Bound states of a network with four attractive vertices and two leads

The wires are AC, AG, BD, DG, EF, FH of length 1; AB, CI, DE, GH, GI, HI of length 2. Half-infinite leads start at G and I. A continuous ψ has the energy ∫ψ′² + Σαψ(vertex)², with α = −2 at C and E; α = −1 at B and F; α = 0 at A, D, G, H and I. Count the levels λ = −κ² below the continuum, and bound them.

Bounds on λ and κ are rounded outwards (lower ones down, upper ones up), and for the supersolution κ coth κℓ is rounded down and κ/sinh κℓ up. Percentages and factors come from the printed bounds, and are rounded up.

For given vertex values, named after the vertices, the least energy is approached with ψ linear on the wires and nearly constant on the leads:

5A²/2 + B²/2 − C²/2 + 5D²/2 − E²/2 + F² + 3G² + 2H² + 3I²/2 − AB − 2AC − 2AG − 2BD − CI − DE − 2DG − 2EF − 2FH − GH − GI − HI
= (1/2)(B − A − 2D)² − (1/2)(C + 2A + I)² − (1/2)(E + D + 2F)² + 3(F + D/3 − H/3)² + 4(A − D/4 − G/4 + I/4)² + (5/12)(D − 3G + 4H/5 + 3I/5)² − (G − H/2 − I/2)² + (33/20)(H − 3I/11)² + (19/11)I².

With three negative squares, there are exactly three negative levels.

Cutting every wire at its midpoint lowers all levels, and forcing ψ = 0 at a vertex's neighbours raises the lowest. Either way, each attractive vertex is left at the centre of a star, whose κ solves one equation.

vertex | cut star | pinned star
B | κ[tanh(κ/2) + tanh(κ)] = 1, κ ≤ 0.888 | unbound: Σ1/ℓ = 3/2 ≥ 1
C, E | κ[tanh(κ/2) + tanh(κ)] = 2, κ ≤ 1.362 | κ[coth(κ) + coth(2κ)] = 2, κ ≥ 0.742
F | κ[2 tanh(κ/2)] = 1, κ ≤ 1.044 | unbound: Σ1/ℓ = 2 ≥ 1

So −1.86 ≤ λ₁ ≤ −0.550.

For given vertex values, the least energy plus κ²∫ψ² is a quadratic form. Its matrix Q has the diagonal α + κ×(leads) + Σκ coth κℓ and the off-diagonals −κ/sinh κℓ. At κ = 1.09, (κ coth κℓ, κ/sinh κℓ) is (1.367, 0.827) for ℓ = 1; (1.118, 0.250) for ℓ = 2. Rounded down and applied to (1, 2, 3, 2, 20, 11, 1, 3, 1), Q gives

A: 3.852×1 − 0.250×2 − 0.827×(3 + 1) = 0.044
B: 1.485×2 − 0.250×1 − 0.827×2 = 1.066
C: 0.485×3 − 0.827×1 − 0.250×1 = 0.378
D: 3.852×2 − 0.827×(2 + 1) − 0.250×20 = 0.223
E: 0.485×20 − 0.250×2 − 0.827×11 = 0.103
F: 1.734×11 − 0.827×(20 + 3) = 0.053
G: 6.060×1 − 0.827×(1 + 2) − 0.250×(3 + 1) = 2.579
H: 3.603×3 − 0.827×11 − 0.250×(1 + 1) = 1.212
I: 4.444×1 − 0.250×(3 + 1 + 3) = 2.694

Such a positive vector with no negative row (a supersolution) makes Q positive semidefinite, so λ₁ ≥ −1.1881. In general Q has one negative pivot for each level below −κ². Take the pivots from A to I.

At κ = 1.08 they are 3.83, 1.45, 0.289, 3.36, 0.452, 0.201, 5.41, 0.057, 2.29, and at 1.079 the negative one is H's −0.090, so −1.1664 ≤ λ₁ ≤ −1.1642.
At κ = 0.934 they are 3.53, 1.23, 0.037, 2.85, 0.224, −1.81, 3.48, 3.65, 0.064, and at 0.933 the negative ones are F's −1.8 and I's −0.23, so −0.8724 ≤ λ₂ ≤ −0.8704.
At κ = 0.131 they are 2.52, 0.420, −0.968, 0.379, −1.13, 1.89, 0.157, 1.10, 0.195, and at 0.13 the negative ones are C's −0.97, E's −1.1 and I's −0.019, so −0.01717 ≤ λ₃ ≤ −0.01690.

Against those upper bounds, κ² of the deepest cut stars overstates the binding energies by at most 60%, a factor of 2.2 and a factor of 65, and the supersolution, with κ set just above the numerical ground state's, overstates the first by at most 2.1%.

With R the inverse of the zero-energy form's matrix, changing one α by −1/Rᵥᵥ makes that form singular, and a level passes through zero.

vertex | α | Rᵥᵥ | the count becomes
A | 0 | −10/19 | 2 for α ≥ 19/10 ≈ 1.90
B | −1 | −29.61 | 2 for α ≥ about −0.966
C | −2 | −59/19 | 2 for α ≥ −99/59 ≈ −1.68
D | 0 | −320/57 | 2 for α ≥ 57/320 ≈ 0.178
E | −2 | −14/19 | 2 for α ≥ −9/14 ≈ −0.643
F | −1 | −20/57 | 2 for α ≥ 37/20 ≈ 1.85
G | 0 | −35/57 | 2 for α ≥ 57/35 ≈ 1.63
H | 0 | 37/57 | 4 for α < −57/37 ≈ −1.54
I | 0 | 11/19 | 4 for α < −19/11 ≈ −1.73